Beyond T2 with three-electron density matrices: the trimethine cyanine cation (C₃H₇N₂⁺) with its N1–C1–C2–C3 dihedral at 120°, (6e, 6o)

The model geometry is planar C2v, with these bond lengths in Å: C1–N1, C3–N2 1.31; C1–C2, C2–C3 1.38; N1–H1, N2–H6 1.01; N1–H2, N2–H7 1.01; C1–H3, C3–H5 1.08; C2–H4 1.08. Angles: C3–C2–C1 122°, N1–C1–C2 124°, H3–C1–C2 119°, H1–N1–C1 121°, H2–N1–C1 122°. Dihedrals: C3–C2–C1–N1 180°, H1–N1–C1–C2 0°. From there the two halves turn rigidly about C1–C2, until the dihedral N1–C1–C2–C3 is 120°. H is the Coulomb Hamiltonian of 6 electrons in the 6 natural orbitals of a singlet CASSCF/6-31G solution, with 16 inner orbitals kept full. This finite model is defined by its integrals in double precision, and its lower bounds say nothing about the continuum.

Orbitals (main atomic weights):
1: σ(C1–C2); C1 2p 40%, C2 2p 35%
2: π(C2–C3, C3–N2); N2 2p 41%, C3 2p 38%
3: mixed; C2 2p 46%, N2 2p 40%
4: π*(C2–C3, C3–N2); C3 2p 53%, C2 2p 24%
5: π*(C1–N1, C1–C2); C1 2p 46%, N1 2p 12%, non-valence 25%
6: σ*(C1–C2); C2 2p 30%, C1 2p 25%, C1 2s 21%

The determinant Φ with occupations |222000⟩ lies at −226.2450 hartree. E is H's lowest singlet eigenvalue, in millihartree (mEh) from there, and −E will be called the correlation energy. How much of the gap that the two-electron conditions leave do the four three-electron conditions close, and which of them matter?

Energy bounds are rounded outwards (lower ones down, upper ones up). The gaps and percentages that follow come from the printed numbers.

⟨H⟩ is linear in the one- and two-electron density matrices (the moments), so its minimum under conditions that every state obeys is a lower bound, here certified in interval arithmetic. The minimizing moments are called the optimum. With annihilators a, occupations n = a†a and their total N, ⟨B†B⟩ ≥ 0 for any linear combination B of monomials aa (D), a†a† (Q) or a†a (G). For aaa (T1) or a†aa (T2), the three-electron terms cancel in ⟨B†B + BB†⟩ ≥ 0. The moments are spin-invariant, and obey the sum rules ⟨X(N − 6)⟩ = ⟨XS_z⟩ = 0 for X = 1 or a†a.

Full CI (175 singlet functions) gives a state Ψ with the leading weights |222000⟩ 0.962, |220200⟩ 0.0099, |211110⟩ 0.0066, |202200⟩ 0.0063, |022002⟩ 0.0042, |121011⟩ 0.0037. Ψ proves E ≤ −51.7542 and is numerically exact, so a lower bound's gap to that is its own slack. With two-electron moments alone:
conditions | E ≥ | gap | gap over −E | seconds
DQG | −55.47 | 3.7158 | 7.2% | 0.4
DQG+T1 | −52.212 | 0.4578 | 0.88% | 0.6
DQG+T1+T2 | −51.8241 | 0.0699 | 0.14% | 3.4

T1 and T2 each ask only that a sum of two squares be positive. With three-electron moments as further unknowns, each square can be held positive alone: ⟨B†B⟩ ≥ 0 for B of type aaa (D3) and a†a†a† (Q3), which add up to T1, and a†aa (E3) and a†a†a (F3), which add up to T2. The sum rules, now also with X = a†a†aa, tie the 20 electron triples to the 15 pairs. The unknowns grow from 372 to 3,067, and the new conditions are matrices of these sizes.
operators | size
D3, Q3, spin 1/2 | 70
D3, Q3, spin 3/2 | 20
E3, F3, spin 1/2 | 216
E3, F3, spin 3/2 | 90

Each line below adds some of them to DQG+T1+T2. An eigenvalue is the least value of a condition's mean square over B with coefficients of norm 1, and the last column has those below −10⁻⁵ of the conditions left out, at the optimum found. That optimum is uncertified. Its three-electron moments do not enter ⟨H⟩ and need not be unique, so one violated inequality can sometimes be mended at no cost, even where the whole condition cannot.
added | E ≥ | gap over −E | share of the DQG+T1+T2 gap closed | seconds | eigenvalues
D3 and Q3 | −51.8232 | 0.13% | 1.3% | 44 | E3 −0.00053, F3 −0.00058
E3 | −51.7591 | 0.0095% | 93% | 54 | Q3 −0.00006, F3 −0.00007
F3 | −51.7622 | 0.015% | 89% | 51 | D3 −0.00005, E3 −0.00009
E3 and F3 | −51.7548 | 0.0012% | 99.1% | 66 | –
all four | −51.7547 | 0.00097% | 99.3% | 72 | –

With D3 and Q3, the optimum violates F3, for example on orbitals 1 [σ(C1–C2)], 3 [mixed] and 6 [σ*(C1–C2)]. Take B₁ = a†₃↑a†₆↑a₁↓ and B₂ = a†₁↑a†₃↑a₆↓.
rounded mean of | Ψ | optimum
B₁†B₁ = n₁↓(1−n₃↑)(1−n₆↑) = n₁↓ − n₁↓n₃↑ − n₁↓n₆↑ + n₁↓n₃↑n₆↑ | 0.016565 | 0.016565
B₂†B₂ = (1−n₁↑)(1−n₃↑)n₆↓ | 0.000127 | 0.000076
B₁†B₂ = (1−n₃↑)a†₁↑a†₁↓a₆↓a₆↑ | −0.001383 | −0.001164
In the last column the cross term's size exceeds the Cauchy–Schwarz limit √(0.016565×0.000076) = 0.001122. For B = B₁ + 13B₂, ⟨B†B⟩ = 0.016565 + 169×0.000076 − 26×0.001164 = −0.000855, against 0.002070 in Ψ. T2 lets this pass, because the optimum's ⟨BB†⟩ is about 163, which makes up for it. Imposing this 2×2 block alone gains next to nothing.

The optima can be compared with Ψ. In this selection, n with no arrow counts both spins, and S is an orbital's spin.
rounded mean of | Ψ | all four | DQG+T1+T2 | DQG
n₁ | 1.985 | 1.985 | 1.985 | 1.983
n₂ | 1.977 | 1.977 | 1.977 | 1.973
n₃ | 1.961 | 1.961 | 1.961 | 1.960
n₄ | 0.042 | 0.042 | 0.042 | 0.043
n₅ | 0.020 | 0.020 | 0.020 | 0.024
n₆ | 0.015 | 0.015 | 0.015 | 0.017
a†₄↑a†₄↓a₃↓a₃↑ | −0.098 | −0.098 | −0.098 | −0.101
a†₄↑a†₄↓a₂↓a₂↑ | −0.079 | −0.079 | −0.079 | −0.090
a†₆↑a†₆↓a₁↓a₁↑ | −0.066 | −0.066 | −0.066 | −0.068
S₄·S₅ | −0.005 | −0.005 | −0.005 | −0.003
S₂·S₃ | −0.005 | −0.005 | −0.005 | −0.004

So −51.7547 ≤ E ≤ −51.7542. The three-electron conditions close the gap to 0.0005 mEh, for 21 times the run time.